The monomer–dimer gas on a two-dimensional net with coordination 2, 4 and 5

The infinite net has sites A, B, C and D in each cell (r₁,r₂). The bonds are A–B, A–B(1,0), A–C, A–D, A–D(0,−1), B–D, B–D(−1,0), C–D and their translates, where a bare letter means cell 0. Dimers cover bonds, no two sharing a site, with activity z = 1. Bound the pressure p = lim (ln Z)/N per site.

Bounds are rounded outwards (lower ones down, upper ones up). Gaps and percentages come from the printed numbers.

By Heilmann–Lieb the matching polynomial's roots are real, with squares x ≤ 4(5 − 1) = 16. So p is the mean of g(x) = ½ ln(1 + x), whose derivatives alternate in sign. By Godsil, ⟨xᵏ⟩ counts closed walks of length 2k on the tree of self-avoiding paths.

From A or D, the paths of 1, 2, … steps number 5, 15, 44, 124, 349, and the closed walks of 2, 4, … steps 5, 5² + 2×3 + 1 + 2×4 = 40, 5³ + 2×5×15 + 2×3² + 1² + 2×4² + 44 = 370, then 3672 and 38014.
From B, the paths of 1, 2, … steps number 4, 16, 44, 116, 336, and the closed walks of 2, 4, … steps 4, 4² + 4×4 = 32, 4³ + 2×4×16 + 4×4² + 44 = 300, then 3008 and 31356.
From C, the paths of 1, 2, … steps number 2, 8, 26, 78, 232, and the closed walks of 2, 4, … steps 2, 2² + 2×4 = 12, 2³ + 2×2×8 + 2×4² + 26 = 98, then 908 and 9002.
With three rings of 3 bonds per cell, the mean first departs from that on the tree of all non-reversing paths at k = 3: 289 − 6×3/4 = 569/2.

For k = 0, 1, …, the moments mₖ = ⟨xᵏ⟩ begin 1, 4, 31, 569/2, 2815, 58193/2, 619175/2, 3363091. The means of (16 − x)xᵏ begin 12, 33, 423/2, 1737, 31887/2, 311913/2.

A Gauss, Radau or Lobatto rule replaces the spectrum by a few weighted nodes with the same moments up to order K, fixing none, one or both ends of x's range as nodes. The others are the roots of a polynomial that is orthogonal under the weight which vanishes at those ends. The rule integrates a Hermite interpolant of g, whose remainder has one sign, so rules with a node at 0 give lower bounds and the others upper bounds.
K = 1: Lobatto gives (3/4) g(0) + (1/4) g(16), so p ≥ 0.354.
   Gauss gives g(4), so p ≤ 0.805.
K = 2: Radau gives (15/31) g(0) + (16/31) g(31/4), so p ≥ 0.559.
   Radau gives (48/53) g(11/4) + (5/53) g(16) ≈ 0.599 + 0.134, so p ≤ 0.733.
K = 3: Lobatto gives (161/376) g(0) + 0.5369 g(141/22) + (59/1688) g(16) ≈ 0 + 0.5376 + 0.0495, so p ≥ 0.587.
   Gauss, from the roots of 10x² − 107x + 118, gives 0.6646 g(1.248) + 0.3354 g(9.452) ≈ 0.269 + 0.394, so p ≤ 0.663.
K = 4: Radau, from the roots of 236x² − 3254x + 8433, gives (911/2811) g(0) + 0.4340 g(3.460) + 0.2419 g(10.33) ≈ 0 + 0.324 + 0.294, so p ≥ 0.618.
   Radau, from the roots of 644x² − 6162x + 5595, gives 0.61657 g(1.016) + 0.37075 g(8.5525) + 0.012676 g(16) ≈ 0.2161 + 0.4184 + 0.0180, so p ≤ 0.653.
K = 5: Lobatto, from the roots of 373x² − 4704x + 10515, gives 0.2962 g(0) + 0.4207 g(2.904) + 0.2783 g(9.707) + 0.004787 g(16) ≈ 0 + 0.286 + 0.330 + 0.007, so p ≥ 0.623.
   Gauss, from the roots of 1822x³ − 31108x² + 129156x − 70635, gives 0.5102 g(0.6426) + 0.3106 g(5.539) + 0.1792 g(10.89) ≈ 0.127 + 0.292 + 0.222, so p ≤ 0.641.
K = 6: Radau, from the roots of 23545x³ − 471452x² + 2626693x − 3394641, gives 0.2369 g(0) + 0.37239 g(1.8498) + 0.250844 g(6.93578) + 0.139828 g(11.2379) ≈ 0 + 0.19499 + 0.25980 + 0.17510, so p ≥ 0.6298.
   Radau, from the roots of 166125x³ − 2646812x² + 9962601x − 4793685, gives 0.4823 g(0.5622) + 0.305375 g(4.90437) + 0.21058 g(10.466) + 0.001703 g(16) ≈ 0.10758 + 0.27113 + 0.25684 + 0.00241, so p ≤ 0.6380.

Gaps are relative to the last row's midpoint, p ≈ 0.633, and some odd K are skipped.
K | p ≥ | p ≤ | gap/p
6 | 0.6298 | 0.6380 | 1.3%
7 | 0.6310 | 0.6352 | 0.66%
8 | 0.6325 | 0.6347 | 0.35%
10 | 0.63319 | 0.63375 | 0.088%
12 | 0.63336 | 0.63352 | 0.025%
14 | 0.633411 | 0.633455 | 0.0070%
These rules and 14 exact moments took 0.8 s. The Mayer series begins 2 − 31/4 + 569/12 − 2815/8 ≈ −310.2, with growing terms. Over a range of z, K = 8 gives:
z | p ≥ | p ≤
1/4 | 0.290494 | 0.290513
1/2 | 0.44238 | 0.44266
1 | 0.6325 | 0.6347
2 | 0.8553 | 0.8646
4 | 1.102 | 1.130
10 | 1.451 | 1.523

The covered share of the sites is ρ = ⟨zx/(1 + zx)⟩. Its derivatives in x alternate too, and the rules without the top node are Padé approximants. These are the first few.
ρ ≤ 4z/(1 + 4z) = 0.8000
ρ ≥ 16z/(4 + 31z) ≥ 0.4571
ρ ≤ (40z + 118z²)/(10 + 107z + 118z²) ≤ 0.6724
ρ ≥ (944z + 5700z²)/(236 + 3254z + 8433z²) ≥ 0.5572
ρ ≤ (7288z + 67950z² + 70635z³)/(1822 + 31108z + 129156z² + 70635z³) ≤ 0.6269
K = 14 gives 0.60372 ≤ ρ ≤ 0.60408. The Bethe approximation, which ignores rings, gives p ≈ 0.6353, and that lies 0.29% of p above the upper bound.